Raising a lower bound a few operators at a time: 6 electrons in 5 orbitals of malonaldehyde enol with its O1–C2–C3–C4 dihedral at 60°, in a state of higher spin

Malonaldehyde enol (C₃H₄O₂, SMILES O=C/C=C\O, with its heavy atoms numbered from the left), turned about its C2–C3 bond so that the dihedral O1–C2–C3–C4 is 60° (from 180°). Bond lengths in Å: O1–C2 1.21; C3–C4 1.34. We keep 6 electrons in 5 delocalized RHF/6-31G orbitals, named by their main parts, and freeze the other 32. Filled in the mean field: 1 = p(C4) + p(O5), 2 = p(O1) + p(C2), 3 = p(C3) + p(C4) − p(O5). Empty: 4 = p(O1) − p(C2) + p(C3) − p(C4), 5 = p(O1) − p(C2) − p(C3) + p(C4).

Let a_p and b_p remove an up and a down electron from orbital p, and E_pq = a_p†a_q + b_p†b_q. Then H = Σ h_pq E_pq + ½ Σ (pq|rs) (E_pq E_rs − δ_qr E_ps) is defined by these rounded integrals, with h_pq = h_qp and (pq|rs) = (qp|rs) = (rs|pq). Any others are set to zero. That can drop small repulsion integrals. With that and the rounding, this H is only a model of the active space. Energies are in millihartree.
h11 = −2151, h22 = −1888, h33 = −1822, h44 = −1576, h55 = −1512, h12 = −34, h13 = 69, h14 = −13, h15 = 13, h23 = 16, h24 = −14, h25 = −4, h34 = 32, h35 = −45, h45 = 38
(11|11) = 578, (11|22) = 190, (11|33) = 349, (11|44) = 257, (11|55) = 293, (22|22) = 534, (22|33) = 235, (22|44) = 407, (22|55) = 317, (33|33) = 396, (33|44) = 302, (33|55) = 366, (44|44) = 398, (44|55) = 365, (55|55) = 395
(12|12) = 15, (13|13) = 95, (14|14) = 26, (15|15) = 33, (23|23) = 21, (24|24) = 109, (25|25) = 50, (34|34) = 47, (35|35) = 82, (45|45) = 133
(11|12) = 61, (11|13) = −119, (11|14) = 29, (11|15) = −30, (11|23) = −38, (11|25) = −14, (11|34) = −73, (11|35) = 66, (11|45) = −88, (22|12) = −38, (22|23) = 60, (22|24) = 68, (22|25) = 35, (22|34) = 57, (22|45) = 142, (33|13) = 28, (33|23) = −28, (33|24) = −20, (33|35) = −36, (33|45) = −76, (44|12) = −21, (44|13) = 27, (44|15) = 14, (44|23) = 20, (44|34) = 17, (44|45) = 55, (55|13) = 48, (55|14) = −14, (55|15) = 15, (55|24) = −27, (55|35) = −27, (55|45) = −23
(12|13) = −28, (12|34) = −18, (12|35) = 14, (12|45) = −24, (13|14) = −35, (13|15) = 35, (13|24) = −17, (13|34) = 18, (13|35) = −36, (13|45) = −15, (14|15) = −27, (14|35) = −15, (14|45) = 21, (15|34) = −17, (15|35) = 21, (15|45) = −16, (23|24) = 30, (23|25) = 17, (23|45) = 35, (24|25) = 69, (24|35) = 28, (25|34) = 13, (34|35) = −48, (34|45) = 45

Here we take a higher spin than the mean field has, and keep the same orbitals and geometry.

E₀ is the lowest energy of this finite-basis H for N↑ = 4 up and N↓ = 2 down electrons. Write u_p = a_p†a_p and d_p = b_p†b_p for the occupations. ⟨H⟩ is linear in the moments, the expectation values of normal-ordered products, which make up the reduced density matrices (RDMs). As H is real, we can take the state to be real, so that a product and its adjoint have the same moment. Minimizing ⟨H⟩ over all values of the moments that meet a chosen set of necessary conditions is a semidefinite program, and gives a lower bound (the variational 2-RDM method, or bootstrap).

The N-representability conditions that we impose are:
- Sum rules: ⟨(N↑ − 4)X⟩ = ⟨(N↓ − 2)X⟩ = 0, where X is 1, a_p†a_q or b_p†b_q.
- Box bounds: a product of occupations has a moment between 0 and 1, and any other moment is within ±0.5.
- ⟨A†A⟩ ≥ 0 for each single operator A that is a product of one or two creators or annihilators.
- The square O†O has ⟨O†O⟩ ≥ 0 for every real combination O of the operators in a chosen basis, so that their moment matrix ⟨A†B⟩ is positive semidefinite. It has a block for each way of changing N↑ and N↓: a†a (with b†b and 1), a†b, b†a, aa, ba, bb, a†a†, a†b†, b†b†, a, b, a† and b†. Complete blocks give the P (pair), Q (hole pair) and G (particle–hole) conditions.

This H is small enough to diagonalize, so we do that first. To make a trial state, we take the main kets of the exact lowest state, and optimize and round their amplitudes. This trial state, which we don't normalize, gives an upper bound. In its kets, pq creates the singlet pair a_p†b_q† + a_q†b_p†, pp creates a_p†b_p†, and a lone p creates a_p†.
ψ = 200|11 22 3 4⟩ − 162|11 22 3 5⟩ + 38|11 44 3 5⟩ + 26|11 33 2 5⟩ − 25|11 55 3 4⟩ − 25|22 33 1 5⟩ + 19|11 33 2 4⟩ − 15|11 44 2 3⟩ − 12|11 44 2 5⟩ + 12|22 33 1 4⟩ − 11|11 33 4 5⟩ + 9|11 24 3 5⟩ + 6|33 44 1 5⟩ + 5|11 55 2 3⟩ + 5|22 34 1 5⟩ + 5|22 55 1 3⟩ + 4|24 33 1 5⟩ + 4|33 44 1 2⟩ − 3|15 22 3 4⟩ + 3|22 44 1 3⟩ + 3|22 44 1 5⟩ − 3|33 55 1 4⟩ − 2|11 45 2 3⟩ − 2|12 55 3 4⟩ − 2|23 44 1 5⟩ − |22 55 3 4⟩
Its energy is U ≈ −7231.574, and its correlation energy, counted from the determinant of its most occupied natural orbitals, is 34. The orbitals hold 1.99, 1.91, 1.03, 0.64 and 0.44 electrons, each rounded separately. By the gap we mean U minus the lower bound, and by a gain or loss a rise or fall of the lower bound. We also solve with complete blocks beforehand, and use that bound and E₀ to judge our progress and decide when to stop.

We start from 83 operators, and add 27 by a quick search that, after each solve, takes the candidate with the highest estimated gain per operator. That gives this basis:
Complete blocks: a, b, a†, b†
Block a†a: all but a2†a1, a4†a1, a4†a3, a5†a1, a5†a3, b2†b1, b3†b2, b4†b1, b4†b3, b5†b1, b5†b2 and b5†b3
Block a†b: a1†b1, a1†b3, a2†b2, a2†b4, a3†b1, a3†b3, a3†b5, a4†b2, a4†b4, a5†b5
Block b†a: b1†a1, b1†a3, b2†a2, b2†a4, b3†a1, b3†a3, b4†a2, b4†a4, b5†a5
Block aa: a3a1, a4a2
Block ba: b1a1, b3a1, b2a2, b4a2, b1a3, b3a3, b2a4, b4a4, b5a4, b4a5, b5a5
Block bb: b3b1, b4b2
Block a†a†: a1†a3†, a2†a4†
Block a†b†: a1†b1†, a1†b3†, a2†b2†, a2†b4†, a2†b5†, a3†b1†, a3†b3†, a4†b2†, a4†b3†, a4†b4†, a5†b2†, a5†b3†, a5†b5†
Block b†b†: b1†b3†, b2†b4†
The bound is then −7300.2.

At each step we look for single operators or small groups that would rule out the current minimizer, and shortlist them, mainly by cheap estimates that use ψ. We try each candidate by solving again, and keep the one that raises the bound most per operator. Those that we show or work through are picked afterwards: the winner, and a sample that favours large gains and violations. Choices are made before rounding, and ties or very near ties are broken arbitrarily. Gains, losses and computed bounds follow from the rounded gaps, so a very small gain or loss shows as zero. Moments, matrix entries, weights and other diagnostics are each rounded from unrounded values, so they can disagree in the last digits, or show as zero when small. Numbers are computed in floating point unless they are called proved. Proved bounds are rounded outwards, and the windows between them come from the printed numbers, as do percentages. By the minimizer we mean the optimal moments, taken near their analytic centre if they aren't unique.

The dual solution is a certificate: it writes ⟨H⟩ as the bound plus nonnegative terms, such as weighted squares. A term's slack is its value in ψ, so the slacks add up to the gap and show where the bound, or ψ, falls short. In a tight certificate, an operator's square can therefore have a large weight only if the operator nearly annihilates ψ. A certificate's split into squares isn't unique, so squares that we quote in different places can come from different splits. If a square averages to −v at the minimizer, forcing it up to zero should raise the bound by about kv²/2, where k is its stiffness. A new operator often gains more than that, since it allows other squares too. One extra solve gives the stiffness of every square: 1/k = gᵀ(∇²Φ)⁻¹g, where g is the gradient of that average with respect to the independent moments, and Φ = −μ Σ log det is the interior-point solver's barrier, summed over the blocks and scalar inequalities, at the central path's point with μ = gap/200.

Step 1. The gap is 68.6. We try 31 candidates, and show 7.
Slack in each block or other part of the certificate, leaving out any that rounds to zero: box bounds 4, a†a 43, a†b 2, ba 12, a†b† 8.
Terms with most slack, taking at most one from each block: the square of u2 + 0.54 u4 + 0.48 a2†a3 − 1.5 + … with weight 175 has 12; the square of b5a4 + 0.95 b4a5 − 0.49 b3a3 − 0.37 b5a5 + … with weight 107 has 11.
The off-diagonal moments that lower the minimizer's energy most, relative to ψ, are ⟨d1a4†a5⟩ = −0.09 (−0.45 in ψ; coefficient −176 in ⟨H⟩, counting every term with this moment), ⟨u1a4†a5⟩ = −0.11 (−0.46 in ψ; coefficient −122 in ⟨H⟩), ⟨u3a4†a5⟩ = −0.09 (−0.46 in ψ; coefficient −56 in ⟨H⟩) and ⟨d3a4†a5⟩ = 0.12 (0.00 in ψ; coefficient −152 in ⟨H⟩).
add | lowest eigenvector of the enlarged matrix | eigenvalue −v | eigenvector's square in ψ | k | kv²/2 | gain
a4†a3 | 0.7 a1†a5 − 0.6 a4†a3 + 0.2 b1†b5 − 0.1 b2†b5 + … | −0.42 | 0.15 | 64 | 5.6 | 7.1
a5†a1 | 0.8 a3†a4 − 0.5 a5†a1 + 0.2 b1†b4 − 0.1 b3†b5 + … | −0.26 | 0.15 | 79 | 2.7 | 3.0
b5†b3 | 0.8 b1†b4 + 0.6 b5†b3 + 0.1 a3†a5 + 0.1 b5†b4 + … | −0.36 | 0.015 | 67 | 4.3 | 7.9
b5b4 | 0.8 b5b4 + 0.6 b3b1 − 0.1 b4b2 | −0.36 | 0.006 | 59 | 3.8 | 2.0
a4†a5† | 0.7 a1†a3† + 0.7 a4†a5† + … | −0.50 | 0 | 56 | 7.0 | 2.0
a2†b3† | 0.7 a2†b3† − 0.6 a1†b1† + 0.3 a2†b2† + 0.2 a4†b2† + … | −0.12 | 0.014 | 780 | 5.6 | 6.8
a2†b3†, a4†b5†, a5†b4† | 0.5 a2†b3† − 0.5 a1†b1† + 0.4 a2†b2† + 0.4 a4†b5† + … | −0.21 | 0.036 | 670 | 15 | 28.2
We keep a2†b3†, a4†b5† and a5†b4†. To see why a2†b2† and a5†b4† go together, note that a2†b2†|11 44 3 5⟩ = −a5†b4†|11 22 3 4⟩. These kets have amplitudes 38 and 200 in ψ, so they cancel in a2†b2† + 0.19 a5†b4†. Its square averages to 0.011 in ψ, against 0.031 for a2†b2† alone. The new certificate has a5†b4† in the square of a2†b2† − 0.58 a3†b3† − 0.54 a1†b1† + 0.29 a5†b4† + …, with weight 147, and its cross terms with a5†b4† supply 85 of the coefficient 138 of ⟨a2†b2†b4a5⟩ in ⟨H⟩.

Step 2. The gap is 40.4. We try 29 candidates, and show 13.
Terms with most slack: the square of u2 + 0.66 u4 + 0.58 b3†b4 − 1.7 + … with weight 161 has 11; the square of a2†b2† − 0.25 a4†b2† + 0.23 a4†b4† − 0.22 a1†b3† + … with weight 153 has 3.2.
(a) The minimizer has ⟨b1†b3†b5b4⟩ = −0.5 (0.00 in ψ; coefficient 4 in ⟨H⟩), ⟨d3⟩ = 0.35, ⟨d4⟩ = 0.06, ⟨d1d4⟩ = 0.03 and ⟨d3d5⟩ = 0. For O = b1†b4 + 0.7 b5†b3,
⟨O†O⟩ = [⟨d4⟩ − ⟨d1d4⟩] + 0.49[⟨d3⟩ − ⟨d3d5⟩] + 1.4⟨b1†b3†b5b4⟩ = 0.03 + 0.17 − 0.70 = −0.50, against 0.016 in ψ.
Adding b5†b3 would give the enlarged matrix the lowest eigenvalue −0.37, whose eigenvector's square has stiffness 100, which suggests a gain of 6.8. It gains 6.4.
(b) The minimizer has ⟨a1†a3†a5a4⟩ = −0.5 (0.00 in ψ; coefficient 4 in ⟨H⟩), ⟨u3⟩ = 0.92, ⟨u4⟩ = 0.74, ⟨u1u4⟩ = 0.72 and ⟨u3u5⟩ = 0.31. For O = a1†a4 + 0.6 a5†a3,
⟨O†O⟩ = [⟨u4⟩ − ⟨u1u4⟩] + 0.36[⟨u3⟩ − ⟨u3u5⟩] + 1.2⟨a1†a3†a5a4⟩ = 0.02 + 0.22 − 0.60 = −0.36, against 0.21 in ψ.
Adding a5†a3 would give eigenvalue −0.31 and stiffness 120, so we expect 5.8. It gains 8.7.
(c) The minimizer has ⟨d1d3⟩ = 0.27 and ⟨d4d5⟩ = 0.02. For O = b5b4 + 0.8 b3b1,
⟨O†O⟩ = ⟨d4d5⟩ + 0.64⟨d1d3⟩ + 1.6⟨b1†b3†b5b4⟩ = 0.02 + 0.17 − 0.80 = −0.61, against 0.010 in ψ.
Adding b5b4 would give eigenvalue −0.37 and stiffness 90, so we expect 6.2. It gains 1.8.
Gains from other candidates: a4†a3 → 6.3; b2†b1 → 7.5; b4†b3 → 7.5; b5†b1 → 2.9; b1†a4 and b1†a5 → 0.8; b2a3 → 2.7; b1a4 → 1.7; a4†a5† → 2.0; a4†b1† → 5.9; b4†b5† → 1.3.
We keep a5†a3.

Step 3. The gap is 31.7. We try 29 candidates, and show 11.
(a) The minimizer has ⟨b1†b3†b5b4⟩ = −0.5 (0.00 in ψ; coefficient 4 in ⟨H⟩), ⟨d3⟩ = 0.25, ⟨d5⟩ = 0.03, ⟨d1d5⟩ = 0.01 and ⟨d3d4⟩ = 0.00. For O = b1†b5 − 0.8 b4†b3,
⟨O†O⟩ = [⟨d5⟩ − ⟨d1d5⟩] + 0.64[⟨d3⟩ − ⟨d3d4⟩] + 1.6⟨b1†b3†b5b4⟩ = 0.02 + 0.16 − 0.80 = −0.62, against 0.018 in ψ.
Adding b4†b3 would give eigenvalue −0.41 and stiffness 120, so we expect 10. It gains 7.1.
(b) The minimizer has ⟨a3†b2†b5a4⟩ = −0.06 (0.00 in ψ; coefficient 26 in ⟨H⟩) and ⟨a3†b3†b5a4⟩ = 0.04 (0.00 in ψ; coefficient −96 in ⟨H⟩). For A = b2†b5, B = b3†b5, C = a4†a3 and D = a5†a3,
⟨A†A⟩ = ⟨d5⟩ − ⟨d2d5⟩ = 0.021
⟨A†B⟩ = −⟨d5b2†b3⟩ = 0.003, ⟨B†B⟩ = ⟨d5⟩ − ⟨d3d5⟩ = 0.031
⟨A†C⟩ = ⟨a3†b2†b5a4⟩ = −0.057, ⟨B†C⟩ = ⟨a3†b3†b5a4⟩ = 0.042, ⟨C†C⟩ = ⟨u3⟩ − ⟨u3u4⟩ = 0.262
⟨A†D⟩ = ⟨a3†b2†b5a5⟩ = 0.016, ⟨B†D⟩ = ⟨a3†b3†b5a5⟩ = −0.050, ⟨C†D⟩ = −⟨u3a4†a5⟩ = 0.200, ⟨D†D⟩ = ⟨u3⟩ − ⟨u3u5⟩ = 0.64
So O = A − 0.8B + 0.5C − 0.2D has ⟨O†O⟩ = −0.026, against 0.045 in ψ.
Adding a4†a3 would give eigenvalue −0.065 and stiffness 560, so we expect 1.2. It gains 5.1.
(c) The minimizer has ⟨d1⟩ = 0.91, ⟨d4⟩ = 0.06, ⟨d1d3⟩ = 0.19 and ⟨d4d5⟩ = 0.01. For O = b1†b3† + 0.4 b4†b5†,
⟨O†O⟩ = [1 − ⟨d1⟩ − ⟨d3⟩ + ⟨d1d3⟩] + 0.16[1 − ⟨d4⟩ − ⟨d5⟩ + ⟨d4d5⟩] + 0.8⟨b1†b3†b5b4⟩ = 0.03 + 0.15 − 0.40 = −0.22, against 0.16 in ψ.
Adding b4†b5† would give eigenvalue −0.19 and stiffness 190, so we expect 3.4. It gains 1.3.
Gains from other candidates: b5†b3 → 5.8; a3†b4 → 1.1; a5†b4 → 1.9; b1†a4 and b1†a5 → 1.3; b5b4 → 1.9; a3†a5† → 0.6; a4†b1† → 5.5; a5†b1† → 4.1.
We keep b4†b3.

Step 4. The gap is 24.63. We try 29 candidates, and show 10.
Slack by part: single operators 0.1, a†a 19.6, a†b 1.1, ba 0.9, a†b† 2.9.
Terms with most slack: the square of u2 + 0.69 u4 − 0.63 b1†b2 − 1.69 + … with weight 112 has 8.
(a) The minimizer has ⟨u3d2⟩ = 0.74 (0.95 in ψ) and ⟨d3⟩ = 0.23 (0.03 in ψ). For A = a3†b2†, B = a4†b3† and C = a5†b3†,
⟨A†A⟩ = 1 − ⟨u3⟩ − ⟨d2⟩ + ⟨u3d2⟩ = 0.007
⟨A†B⟩ = ⟨a3†b2†b3a4⟩ = 0.023, ⟨B†B⟩ = 1 − ⟨u4⟩ − ⟨d3⟩ + ⟨u4d3⟩ = 0.23
⟨A†C⟩ = ⟨a3†b2†b3a5⟩ = −0.058, ⟨B†C⟩ = −⟨a4†a5⟩ + ⟨d3a4†a5⟩ = 0.30, ⟨C†C⟩ = 1 − ⟨u5⟩ − ⟨d3⟩ + ⟨u5d3⟩ = 0.46
So O = A − 0.6B + 0.5C has ⟨O†O⟩ = −0.061, against 0.0026 in ψ.
Adding a3†b2† would give eigenvalue −0.076 and stiffness 430, so we expect 1.2. It gains 3.35.
(b) The minimizer has ⟨a4†a5⟩ = −0.25 (−0.46 in ψ; coefficient 76 in ⟨H⟩) and ⟨a4†b1†b2a5⟩ = 0.12 (0.01 in ψ; coefficient −48 in ⟨H⟩). For A = a4†b1†, B = a5†b2† and C = a4†b2†,
⟨A†A⟩ = 1 − ⟨u4⟩ − ⟨d1⟩ + ⟨u4d1⟩ = 0.02
⟨A†B⟩ = ⟨a4†b1†b2a5⟩ = 0.12, ⟨B†B⟩ = 1 − ⟨u5⟩ − ⟨d2⟩ + ⟨u5d2⟩ = 0.13
⟨A†C⟩ = −⟨b1†b2⟩ + ⟨u4b1†b2⟩ = 0.04, ⟨B†C⟩ = −⟨a4†a5⟩ + ⟨d2a4†a5⟩ = −0.06, ⟨C†C⟩ = 1 − ⟨u4⟩ − ⟨d2⟩ + ⟨u4d2⟩ = 0.06
So O = A − 0.7B − 0.6C has ⟨O†O⟩ = −0.16, against 0.017 in ψ.
Adding a4†b1† would give eigenvalue −0.12 and stiffness 390, so we expect 2.8. It gains 4.73.
Gains from other candidates: b2†b1 → 4.70; a3†b4 → 0.84; a4†b3 → 1.64; a5†b2 → 0.79; a5†b4 → 2.06; b1†a4, b1†a5 and b2†a5 → 1.60; b1a4, b2a5 and b3a5 → 2.06; a5†b1† → 3.87.
We keep a4†b1†. Note that a4†b1†|22 33 1 5⟩ = a4†b3†|11 22 3 5⟩. These kets have amplitudes −25 and −162 in ψ, so they cancel in a4†b1† − 0.15 a4†b3†. Its square averages to 0.00086 in ψ, against 0.010 for a4†b1† alone. The new certificate has a4†b1† in the square of a3†b1† + 0.94 a1†b3† − 0.92 a1†b1† − 0.72 a4†b1† + 0.32 a5†b2† + …, with weight 58, and its cross terms with a4†b1† supply −27 of the coefficient −48 of ⟨a4†b1†b2a5⟩ in ⟨H⟩.

Step 5. The gap is 19.90. We try 30 candidates, and show 8.
The minimizer has ⟨u3d3⟩ = 0.220 (0.03 in ψ), ⟨d2⟩ = 0.771 (0.95 in ψ), ⟨d3⟩ = 0.224, ⟨u4d2⟩ = 0.54, ⟨u5d2⟩ = 0.28, ⟨d2a4†a5⟩ = −0.318, ⟨a3†b2†b3a4⟩ = 0.022 and ⟨a3†b2†b3a5⟩ = −0.055. For O = a3†b3 + 0.7 a4†b2 − 0.5 a5†b2,
⟨O†O⟩ = [⟨d3⟩ − ⟨u3d3⟩] + 0.49[⟨d2⟩ − ⟨u4d2⟩] + 0.25[⟨d2⟩ − ⟨u5d2⟩] − 1.4⟨a3†b2†b3a4⟩ + ⟨a3†b2†b3a5⟩ + 0.7⟨d2a4†a5⟩ = 0.004 + 0.113 + 0.123 − 0.031 − 0.055 − 0.223 = −0.069, against 0.0050 in ψ.
Adding a5†b2 would give eigenvalue −0.055 and stiffness 73, so we expect 0.11. It gains 0.63.
Other candidates:
add | eigenvector | −v | in ψ | k | kv²/2 | gain
a4†a3 | 0.5 b3†b5 − 0.5 b2†b5 − 0.4 a4†a3 + 0.4 a1†a5 + … | −0.043 | 0.012 | 1300 | 1.2 | 3.01
b5†b1 | 0.5 d5 + 0.5 a1†a5 − 0.4 d1 + 0.1 b5†b1 + … | −0.011 | 0.016 | 5200 | 0.31 | 0.91
a5†b4 | 0.7 a5†b4 + 0.5 a3†b3 − 0.3 a3†b5 + 0.2 a4†b2 + … | −0.034 | 0.010 | 1700 | 1.0 | 1.73
b3a4, b3a5 | 0.6 b5a5 + 0.4 b4a5 − 0.4 b3a5 + 0.4 b3a4 + … | −0.033 | 0.0042 | 450 | 0.25 | 1.08
a3†a5† | 0.7 a3†a5† + 0.7 a2†a4† + 0.1 a1†a3† | −0.016 | 0 | 1700 | 0.22 | 0.27
a3†b2† | 0.7 a3†b2† − 0.3 a3†b3† + 0.3 a4†b2† + 0.3 a5†b3† + … | −0.069 | 0.0024 | 430 | 1.0 | 2.92
a5†b1† | 0.7 a5†b1† + 0.4 a3†b1† − 0.4 a4†b1† − 0.3 a1†b1† + … | −0.046 | 0.0022 | 2000 | 2.1 | 4.09
We keep a5†b1†. Since a5†b1† puts an electron into the nearly full p(C4) + p(O5), it nearly annihilates ψ, and its square averages to only 0.0025 there. The new certificate has a5†b1† in the square of a1†b1† − 0.92 a5†b1† − 0.81 a3†b1† + 0.66 a4†b1† + …, with weight 70, and its cross terms with a5†b1† supply −85 of the coefficient −176 of ⟨d1a4†a5⟩ in ⟨H⟩.

Step 6. The gap is 15.81. We try 30 candidates, and show 10.
Slack by part: single operators 0.2, a†a 11.2, a†b 0.8, ba 0.8, bb 0.1, a†b† 2.7.
Terms with most slack: the square of u2 + 0.88 b4†b5 + 0.81 b3†b5 − 1.71 + … with weight 49 has 3.4; the square of a4†b2† + 0.66 a1†b1† + 0.59 a2†b4† + 0.56 a5†b2† + … with weight 92 has 1.2.
(a) The minimizer has ⟨d2⟩ = 0.804 (0.95 in ψ), ⟨a3†b2†b5a4⟩ = −0.053 (0.00 in ψ; coefficient 26 in ⟨H⟩), ⟨d5⟩ = 0.024, ⟨u3d5⟩ = 0.008, ⟨u4d2⟩ = 0.537, ⟨u5d2⟩ = 0.29, ⟨d2a4†a5⟩ = −0.347 and ⟨a3†b2†b5a5⟩ = 0.006. For O = a3†b5 − 0.8 a4†b2 + 0.5 a5†b2,
⟨O†O⟩ = [⟨d5⟩ − ⟨u3d5⟩] + 0.64[⟨d2⟩ − ⟨u4d2⟩] + 0.25[⟨d2⟩ − ⟨u5d2⟩] + 1.6⟨a3†b2†b5a4⟩ − ⟨a3†b2†b5a5⟩ + 0.8⟨d2a4†a5⟩ = 0.016 + 0.171 + 0.129 − 0.085 − 0.006 − 0.278 = −0.053, against 0.015 in ψ.
Adding a5†b2 would give eigenvalue −0.047 and stiffness 45, so we expect 0.05. It gains 0.46.
(b) The minimizer has ⟨a3†b2†b5a4⟩ = −0.05 (0.00 in ψ; coefficient 26 in ⟨H⟩) and ⟨a3†b3†b5a4⟩ = 0.04 (0.00 in ψ; coefficient −96 in ⟨H⟩). For A = b2†b5, B = b3†b5, C = a4†a3 and D = a5†a3,
⟨A†A⟩ = ⟨d5⟩ − ⟨d2d5⟩ = 0.021
⟨A†B⟩ = −⟨d5b2†b3⟩ = 0.0007, ⟨B†B⟩ = ⟨d5⟩ − ⟨d3d5⟩ = 0.024
⟨A†C⟩ = ⟨a3†b2†b5a4⟩ = −0.053, ⟨B†C⟩ = ⟨a3†b3†b5a4⟩ = 0.037, ⟨C†C⟩ = ⟨u3⟩ − ⟨u3u4⟩ = 0.320
⟨A†D⟩ = ⟨a3†b2†b5a5⟩ = 0.006, ⟨B†D⟩ = ⟨a3†b3†b5a5⟩ = −0.037, ⟨C†D⟩ = −⟨u3a4†a5⟩ = 0.287, ⟨D†D⟩ = ⟨u3⟩ − ⟨u3u5⟩ = 0.61
So O = A − 0.9B + 0.5C − 0.3D has ⟨O†O⟩ = −0.022, against 0.030 in ψ.
Adding a4†a3 would give eigenvalue −0.035 and stiffness 1400, so we expect 0.86. It gains 2.71.
Gains from other candidates: b2†b1 → 0.98; b5†b3 → 2.65; a5†b4 → 2.28; b3a2 and b3a4 → 1.61; b3a4 → 0.73; b3a5 → 0.50; a2†b1† → 2.13; a3†b2† → 2.57.
We keep a4†a3. The operator a4†a3 − 0.8 a5†a3 puts an electron into the combination of orbitals φ4 − 0.8φ5 (where φ_p is orbital p), which already holds 0.98 up electrons. So its square averages to only 0.028 in ψ, against 0.39 for a4†a3 alone.

Step 7. The gap is 13.10. We try 30 candidates.
As a check, we then solve for each operator not yet in block a†a, with these gains: a2†a1 → 0.20; a4†a1 → 0.22; a5†a1 → 0.25; b2†b1 → 0.90; b3†b2 → 2.40; b4†b1 → 0.89; b5†b1 → 0.22; b5†b2 → 0.71; b5†b3 → 2.02.
And for each not yet in block a†b: a1†b2 → 0.39; a1†b4 → 0.17; a1†b5 → 0.50; a2†b1 → 0.20; a2†b3 → 0.32; a2†b5 → 0.31; a3†b2 → 0.16; a3†b4 → 1.02; a4†b1 → 0.15; a4†b3 → 0.48; a4†b5 → 0.38; a5†b1 → 0.16; a5†b2 → 0.13; a5†b3 → 0.98; a5†b4 → 1.45.
And for each not yet in block ba: b2a1 → 0.00; b4a1 → 0.01; b5a1 → 0.01; b1a2 → 0.07; b3a2 → 0.39; b5a2 → 0.00; b2a3 → 0.50; b4a3 → 0.11; b5a3 → 0.11; b1a4 → 0.21; b3a4 → 0.93; b1a5 → 0.25; b2a5 → 0.07; b3a5 → 0.45.
The best of these is also the best of our candidates. We keep b3†b2.

Step 8. The gap is 10.70. We try 29 candidates, and show 10.
Terms with most slack: the square of b3†b5 − 0.61 b1†b3 + 0.6 b2†b4 − 0.37 u5 + … with weight 82 has 2.4; the square of a2†b2† − 0.52 a1†b1† − 0.26 a3†b1† − 0.24 a3†b3† + … with weight 209 has 0.6.
(a) The minimizer has ⟨u5⟩ = 0.36 (0.43 in ψ) and ⟨a3†b3†b5a5⟩ = −0.04 (0.00 in ψ; coefficient 164 in ⟨H⟩). For A = a3†a5, B = a2†a5, C = b5†b3 and D = b4†b2,
⟨A†A⟩ = ⟨u5⟩ − ⟨u3u5⟩ = 0.0181
⟨A†B⟩ = −⟨u5a2†a3⟩ = 0.0007, ⟨B†B⟩ = ⟨u5⟩ − ⟨u2u5⟩ = 0.032
⟨A†C⟩ = ⟨a3†b3†b5a5⟩ = −0.0402, ⟨B†C⟩ = ⟨a2†b3†b5a5⟩ = −0.0339, ⟨C†C⟩ = ⟨d3⟩ − ⟨d3d5⟩ = 0.169
⟨A†D⟩ = ⟨a3†b2†b4a5⟩ = −0.053, ⟨B†D⟩ = ⟨a2†b2†b4a5⟩ = −0.097, ⟨C†D⟩ = −⟨b2†b5†b4b3⟩ = 0.007, ⟨D†D⟩ = ⟨d2⟩ − ⟨d2d4⟩ = 0.81
So O = A + 0.7B + 0.4C + 0.15D has ⟨O†O⟩ = −0.0065, against 0.025 in ψ.
Adding b5†b3 would give eigenvalue −0.024 and stiffness 1700, so we expect 0.49. It gains 2.13.
(b) The minimizer has ⟨u2d1⟩ = 0.934 (0.954 in ψ) and ⟨d1a2†a3⟩ = 0.010 (−0.006 in ψ; coefficient −76 in ⟨H⟩). For A = a2†b1†, B = a1†b1† and C = a3†b1†,
⟨A†A⟩ = 1 − ⟨u2⟩ − ⟨d1⟩ + ⟨u2d1⟩ = 0.001
⟨A†B⟩ = −⟨a1†a2⟩ + ⟨d1a1†a2⟩ = −0.011, ⟨B†B⟩ = 1 − ⟨u1⟩ − ⟨d1⟩ + ⟨u1d1⟩ = 0.003
⟨A†C⟩ = −⟨a2†a3⟩ + ⟨d1a2†a3⟩ = 0.009, ⟨B†C⟩ = −⟨a1†a3⟩ + ⟨d1a1†a3⟩ = 0.003, ⟨C†C⟩ = 1 − ⟨u3⟩ − ⟨d1⟩ + ⟨u3d1⟩ = 0.006
So O = A + 0.8B − 0.6C has ⟨O†O⟩ = −0.026, against 0.0005 in ψ.
Adding a2†b1† would give eigenvalue −0.024 and stiffness 1500, so we expect 0.43. It gains 1.71.
Gains from other candidates: a4†b3 → 0.28; a4†b5 → 0.47; a5†b3 → 1.28; b1a4, b3a4 and b3a5 → 0.95; b1a5 → 0.28; b5b2 → 0.73; a1†b2† → 0.70; a3†b2† → 2.09.
We keep b5†b3.

Step 9. The gap is 8.57. We try 29 candidates, and show 9.
add | eigenvector | −v | in ψ | k | kv²/2 | gain
a2†b3 | 0.7 a2†b3 + 0.3 a5†b5 + 0.3 a3†b5 + 0.3 a2†b4 + … | −0.0063 | 0.00068 | 3900 | 0.08 | 0.10
a3†b4 | 0.8 a3†b4 − 0.4 a2†b2 + 0.3 a2†b4 − 0.3 a3†b3 + … | −0.017 | 0.0020 | 4000 | 0.58 | 0.91
a5†b3 | 0.6 a4†b4 − 0.6 a5†b3 + 0.3 a3†b5 − 0.3 a4†b2 + … | −0.037 | 0.013 | 760 | 0.52 | 0.79
a5†b4 | 0.8 a5†b4 + 0.5 a3†b3 + 0.2 a1†b3 + 0.2 a3†b1 + … | −0.017 | 0.0026 | 4500 | 0.65 | 1.04
b2a3 | 0.6 b4a4 + 0.5 b4a5 + 0.4 b5a4 + 0.08 b2a3 + … | −0.0051 | 0.0031 | 24000 | 0.31 | 0.41
b3a4 | 0.7 b4a5 + 0.5 b3a4 + 0.3 b4a4 + 0.3 b5a5 + … | −0.029 | 0.0071 | 970 | 0.41 | 0.78
b5b2 | 0.7 b4b2 + 0.7 b5b2 + … | −0.0081 | 0.00021 | 14000 | 0.46 | 0.77
a2†b1† | 0.7 a2†b1† − 0.4 a4†b2† + 0.3 a1†b1† − 0.3 a3†b1† + … | −0.025 | 0.0023 | 1400 | 0.44 | 1.76
a3†b2† | 0.7 a3†b2† − 0.3 a4†b3† + 0.3 a2†b2† − 0.3 a3†b3† + … | −0.040 | 0.0033 | 1000 | 0.80 | 1.89
We keep a3†b2†. Since a3†b2† puts an electron into the nearly full p(O1) + p(C2), it nearly annihilates ψ, and its square averages to only 0.0021 there. The new certificate has a3†b2† in the square of a2†b2† + 0.8 a3†b2† + 0.49 a4†b2† + 0.4 a2†b4† + …, with weight 56, and its cross terms with a3†b2† supply 89 of the coefficient 120 of ⟨d2a2†a3⟩ in ⟨H⟩.

In tables, O combines the new operators, and perhaps some already in the basis, so that its square has a negative average at the minimizer.

Steps 10 to 20, showing only what we keep:
step | gap | add | O | ⟨O†O⟩ | in ψ | gain
10 | 6.68 | a2†b1† | a2†b1† + 0.7 a1†b1† − 0.6 a3†b1† | −0.018 | 0.0005 | 1.32
11 | 5.36 | b5b2 | b4b2 + b5b2 | −0.014 | 0.0004 | 0.76
12 | 4.60 | b4†b1 | (no short one found with round coefficients and a sizeable violation) | – | – | 0.55
13 | 4.05 | a1†b2† | a1†b2† + 0.6 a2†b4† − 0.5 a1†b3† | −0.013 | 0.0044 | 0.49
14 | 3.56 | b5†b2 | (no short one found with round coefficients and a sizeable violation) | – | – | 0.50
15 | 3.06 | a5†b4 | a5†b4 + 0.5 a2†b4 | −0.0069 | 0.00030 | 0.40
16 | 2.656 | a5†b3 | a4†b4 − 0.6 a5†b3 | −0.013 | 0.0027 | 0.343
17 | 2.313 | a3†b4 | a3†b4 − 0.1 a4†b2 | −0.0032 | 0.00039 | 0.311
18 | 2.002 | a4†b5 | a4†b5 − 0.3 a5†b3 | −0.0024 | 0.00005 | 0.184
19 | 1.818 | a1†b4, a4†b3, a5†b1 | a5†b4 − 0.9 a4†b3 − 0.7 a1†b4 + 0.3 a4†b2 − 0.1 a5†b1 | −0.013 | 0.0025 | 0.484
20 | 1.334 | a1†b5 | a1†b5 − 0.8 a4†b4 + 0.4 a5†b4 | −0.0042 | 0.00016 | 0.169

With 24 operators added, the bound is −7232.739 and the gap is 1.165. We stop here to keep the program small.

To judge what completing one block would gain, we can add up kv²/2 over the negative eigenvectors that it would have at the last minimizer:
block | lowest eigenvalue | Σ kv²/2 | gain
a†a | −0.00078 | 0.13 | 0.244
a†b | −0.0037 | 0.29 | 0.626
b†a | 0.0003 | 0 | 0.000
aa | 0.027 | 0 | 0.000
ba | −0.0011 | 0.039 | 0.079
bb | −0.0016 | 0.022 | 0.103
a†a† | −0.0019 | 0.037 | 0.162
a†b† | −0.0012 | 0.064 | 0.193
b†b† | 0.0003 | 0 | 0.000
Completing every block, which gives all of P, Q and G, would leave a gap of 0.363. Adding the T1 and T2 conditions as well, ⟨O†O + OO†⟩ ≥ 0 for every cubic O, would leave 0.293.

The sum-of-squares certificate for the conditions that we chose, rounded to rational numbers and verified in exact arithmetic, proves E₀ ≥ −7232.740. These are some of its main squares:
weight | operator | slack
609 | a1†b1† + 0.23 a3†b3† − 0.2 a3†b1† − 0.18 a1†b3† + … | 0.06
495 | a2†b2† + 0.14 a4†b2† + 0.12 a4†b4† + 0.08 a4†b5† + … | 0.03
265 | a3†b1† + 0.47 a1†b3† − 0.2 a4†b1† − 0.18 a1†b2† + … | 0.07
231 | u2 + 0.64 b4†b5 + 0.52 u4 − 1.88 + … | 0.19
138 | b2†b4 + 0.53 a2†a4 + 0.48 b2†b5 + 0.44 a2†a5 + … | 0.09
103 | b2†b5 − 0.26 a2†a4 − 0.24 b3†b5 + 0.2 u3 + … | 0.04
Note that a2†b2†|11 44 3 5⟩ = a4†b4†|11 22 3 5⟩. These kets have amplitudes 38 and −162 in ψ, so they cancel in a2†b2† + 0.23 a4†b4†. Its square averages to 0.011 in ψ, against 0.031 for a2†b2† alone.

With the trial state, we have proved −7232.740 ≤ E₀ ≤ −7231.573, a window of 1.167, or 3.4% of ψ's correlation energy. Our earlier diagonalization gave E₀ ≈ −7231.866, so the lower bound is off by 0.874 and the upper by 0.293.